Weighted clusters for the spin-1/2 Heisenberg model in a field on the stacked triangular kagome lattice, J = (1, 1, 1, 1), h = 3

Spins 1/2 sit on the infinite stacked triangular kagome lattice (identical layers directly above each other). Its 3D cell has nine sites (A1 to A3, B1 to B6), and B5(0,−1,0) is B5 shifted by (0,−1,0) cells. Each cell's 27 bonds form four symmetry classes:
class 1, J₁ = 1: A1–B1, A1–B3, A1–B5(0,−1,0), A1–B6(0,−1,0), A2–B1, A2–B2, A2–B4, A2–B5, A3–B2, A3–B3, A3–B4(−1,0,0), A3–B6(−1,0,0) (in a layer, making sheets)
class 2, J₂ = 1: B1–B2, B1–B3, B2–B3, B4–B5, B4–B6, B5–B6 (in a layer, making triangles)
class 3, J₃ = 1: A1–A1(0,0,1), A2–A2(0,0,1), A3–A3(0,0,1) (between layers, making chains)
class 4, J₄ = 1: B1–B1(0,0,1), B2–B2(0,0,1), B3–B3(0,0,1), B4–B4(0,0,1), B5–B5(0,0,1), B6–B6(0,0,1) (between layers, making chains)
H = Σ J Sᵢ·Sⱼ − h Σ Sᶻᵢ counts each bond once, with h = 3 and ħ = 1. Bound the ground-state energy per site, e.

Bounds are rounded outwards (lower ones down, upper ones up), and a tiny safety margin can shift even round values. Unless stated otherwise, gaps and percentages come from the printed numbers.

Let c₁, c₂, c₃, c₄ be the means of ⟨S·S⟩ over each class and m(A), m(B) those of ⟨Sᶻ⟩ over each letter's sites. Then e = (4/3)c₁ + (2/3)c₂ + (1/3)c₃ + (2/3)c₄ − m(A) − 2m(B). Let each bond take the field 0.5 |J| from an A site and 0.5 |J| from a B site. One bond splits by its total Sᶻ, with levels −0.75, 0.25, −0.25, 0.75. Term by term, e ≥ −3 × 0.75 = −2.2500.

Any state bounds e from above. These repeat a unit along the given cell vectors, perhaps with commuting or disjoint gates on top, so that interval arithmetic can evaluate them on the infinite lattice.
optimized unit | repeated by | e ≤
18 unentangled spins | (1,0,0) (0,1,1) (0,0,2) | −0.9424
18 spins with 54 commuting gates exp(−iθSᶻSᶻ), one a bond, in local axes | (1,0,0) (0,1,1) (0,0,2) | −0.9982
one 16-site and one 2-site cluster | (1,0,0) (0,1,1) (0,0,2) | −0.9820
one 12-site and one 6-site cluster joined by four 4-site and one 2-site gate | (1,0,0) (0,1,0) (0,0,2) | −1.0016

For Anderson's cluster bound, spread one cell's total couplings, 12 for c₁, 6 for c₂, 3 for c₃, 6 for c₄, −9 for m(A) and −18 for m(B), over the matching terms in a cluster, to make an operator W. Averaged over its symmetry copies, ⟨W⟩ = 9e in the ground state, so e ≥ λ/9 for its lowest eigenvalue λ. The weights can be tuned, and other terms added with weights that cancel over equivalent places, since neither changes that average. These are five of 38 clusters tried with tuned weights, each the best trade-off of bound and simplicity in its size range, except IV, picked as a weaker contrast:
I, a square with four of its 14 neighbours: A1, B1, B1(0,0,1), A1(0,0,1), B3, B3(0,0,1), B1(0,0,−1), B1(0,0,2)
II, a triangle with seven of its eleven neighbours: A2, B1, B2, B3, A2(0,0,1), A2(0,0,−1), B1(0,0,1), B1(0,0,−1), B2(0,0,1), B2(0,0,−1)
III, a triangle with nine of its eleven neighbours: A2, B1, B2, B3, B4, B5, A2(0,0,1), A2(0,0,−1), B1(0,0,1), B1(0,0,−1), B2(0,0,1), B2(0,0,−1)
IV, a square with eight of its twelve neighbours: B1, B2, B2(0,0,1), B1(0,0,1), B3, B3(0,0,1), A2, A2(0,0,1), A1, A3, A1(0,0,1), A3(0,0,1)
V, a triangle with its eleven neighbours: A2, B1, B2, B3, A1, A3, B4, B5, A2(0,0,1), A2(0,0,−1), B1(0,0,1), B1(0,0,−1), B2(0,0,1), B2(0,0,−1)

The table has certified lower bounds on e, with the number of free weights in brackets. The gap is from a row's best bound to the best trial state's energy, relative to that energy's magnitude, 1.0016.
cluster | sites | bonds by class | equal weights | tuned weights | added pair terms | added three-site terms | gap | seconds
I | 8 | 4+2+1+4 | −1.3283 | −1.1562 (5) | −1.1446 (17) | −1.1336 (55) | 13% | 2
II | 10 | 6+5+2+4 | −1.2648 | −1.1292 (6) | −1.1205 (16) | −1.1113 (50) | 11% | 3
III | 12 | 8+6+2+4 | −1.2948 | −1.1104 (9) | −1.1025 (25) | −1.0858 (92) | 8.4% | 15
IV | 12 | 12+6+3+3 | −1.1159 | none free | none free | none free | 11% | 0.8
V | 14 | 12+6+2+4 | −1.3394 | −1.0963 (12) | −1.0886 (40) | not run | 8.7% | 23
On III, tuned weights close 63% of the gap from −1.2948, added pair terms 2.7% and added three-site terms 5.7%.

Number the sites of V from 1 to 14. Each row's terms share its weight evenly.
for | terms | equal weight | mean in a ground state of that W | tuned weight
c₁ | 1–2, 1–3 | 2 | −0.121 | 5.7
c₁ | 1–7, 1–8 | 2 | −0.161 | 1.52
c₁ | 2–5, 3–6 | 2 | −0.184 | 1.43
c₁ | 4–5, 4–6 | 2 | 0.232 | 0.63
c₁ | 9–11, 9–13, 10–12, 10–14 | 4 | 0.015 | 2.72
c₂ | 2–3 | 1 | −0.082 | 2.73
c₂ | 2–4, 3–4 | 2 | −0.157 | 1.72
c₂ | 7–8 | 1 | 0.250 | 0.24
c₂ | 11–13, 12–14 | 2 | 0.041 | 1.31
c₃ | 1–9, 1–10 | 3 | −0.436 | 3
c₄ | 2–11, 2–12, 3–13, 3–14 | 6 | −0.428 | 6
m(A) | 1 | −1.8 | −0.102 | −5.38
m(A) | 5, 6 | −3.6 | 0.473 | −0.65
m(A) | 9, 10 | −3.6 | 0.313 | −2.97
m(B) | 2, 3 | −4 | −0.100 | −10.48
m(B) | 4 | −2 | 0.461 | −0.78
m(B) | 7, 8 | −4 | 0.482 | −0.59
m(B) | 11, 12, 13, 14 | −8 | 0.326 | −6.15
Equal weights let m(B) be −0.100 on site 2 but 0.482 on the equivalent site 7. Tuning gives these two terms the weights −5.2 and −0.30, and both means become 0.224 in a mixture of the tuned W's lowest states. For total Sᶻ = 1, 2, 3, 4, 5, W's lowest levels are −9.7069, −9.8326, −9.8680, −9.8648, −9.5238, and no other sector goes below the least of them. With these rounded weights, interval Cholesky factorization proves W ≥ −9.8681, so e ≥ −1.0965. The table's −1.0963 comes from a separate certificate, with the weights tuned to seven decimals.

That optimum still tells apart operators that the lattice makes equivalent. Added terms equalize the sets (a), (b) and (c) in turn, each the best of up to four tried, using eight of the 28 further free weights.
set | added terms | mean just before its turn | weight
(a) | SˣSˣ + SʸSʸ on 2–3 | −0.061 | 1.27
(a) | SˣSˣ + SʸSʸ on 2–4, 3–4 | −0.073 | −1.55
(a) | SˣSˣ + SʸSʸ on 7–8 | −0.029 | 0.03
(a) | SˣSˣ + SʸSʸ on 11–13, 12–14 | −0.061 | 0.25
(b) | SˣSˣ + SʸSʸ on 1–2, 1–3 | −0.119 | 3.78
(b) | SˣSˣ + SʸSʸ on 1–7, 1–8 | −0.125 | −2.39
(b) | SˣSˣ + SʸSʸ on 2–5, 3–6 | −0.131 | −1.62
(b) | SˣSˣ + SʸSʸ on 4–5, 4–6 | −0.107 | 0.49
(b) | SˣSˣ + SʸSʸ on 9–11, 9–13, 10–12, 10–14 | −0.121 | −0.26
(c) | Sᶻ₁Sᶻ₆, Sᶻ₁Sᶻ₅ | 0.051 | 0.19
(c) | Sᶻ₅Sᶻ₆ | −0.007 | −0.19
The 18 earlier weights are now 3.33, 3.2, 2.63, 0.22, 2.62, 2, 2.92, 0.15, 0.93, 3, 6, −5.25, −0.81, −2.94, −10.11, −0.97, −1, −5.92. With this rounding, W ≥ −9.8278, so e ≥ −1.0920, a gain of 0.0045. With unrounded weights, the three steps bring 45%, 40% and 15% of the gain. The table's −1.0886 comes from a separate certificate, with all 40 free weights tuned to seven decimals.

The best lower bound is the table's entry for III with added three-site terms, whose certificate isn't printed. So −1.0858 ≤ e ≤ −1.0016, which is 0.0592 to 0.1434 below the unentangled state's −0.9424.
uncertified mean | optimum of cluster III | best trial state | difference × coefficient in e
c₁ | −0.1195 | −0.0758 | 0.0583
c₂ | −0.0738 | 0.0433 | 0.0781
c₃ | −0.2332 | −0.1825 | 0.0169
c₄ | −0.2564 | −0.1317 | 0.0831
m(A) | 0.2066 | 0.2303 | −0.0237
m(B) | 0.2110 | 0.2752 | −0.1284
The last column adds up to 0.0843, which differs from cluster III's gap of 0.0842 owing to rounding.

Retuning cluster III, without added terms, at other values of h gives these bounds, beside some of its uncertified means:
h | e ≥ | m(A) | m(B)
0 | −0.7891 | 0.00 | 0.00
1 | −0.8257 | 0.06 | 0.07
2 | −0.9305 | 0.15 | 0.16
4 | −1.3722 | 0.31 | 0.33
5 | −1.7501 | 0.38 | 0.43
7 | −2.7501 | 0.50 | 0.50
Used as a trial state at another h, the original ground state has energy e + (−(1/3)m(A) − (2/3)m(B))(h − 3), which can't be below that row's bound. Since e ≤ −1.0016, h = 4 gives (1/3)m(A) + (2/3)m(B) ≤ (−1.3722 + 1.0016)/(−1) ≤ 0.371 and h = 1 gives (1/3)m(A) + (2/3)m(B) ≥ (−0.8257 + 1.0016)/2 ≥ 0.087.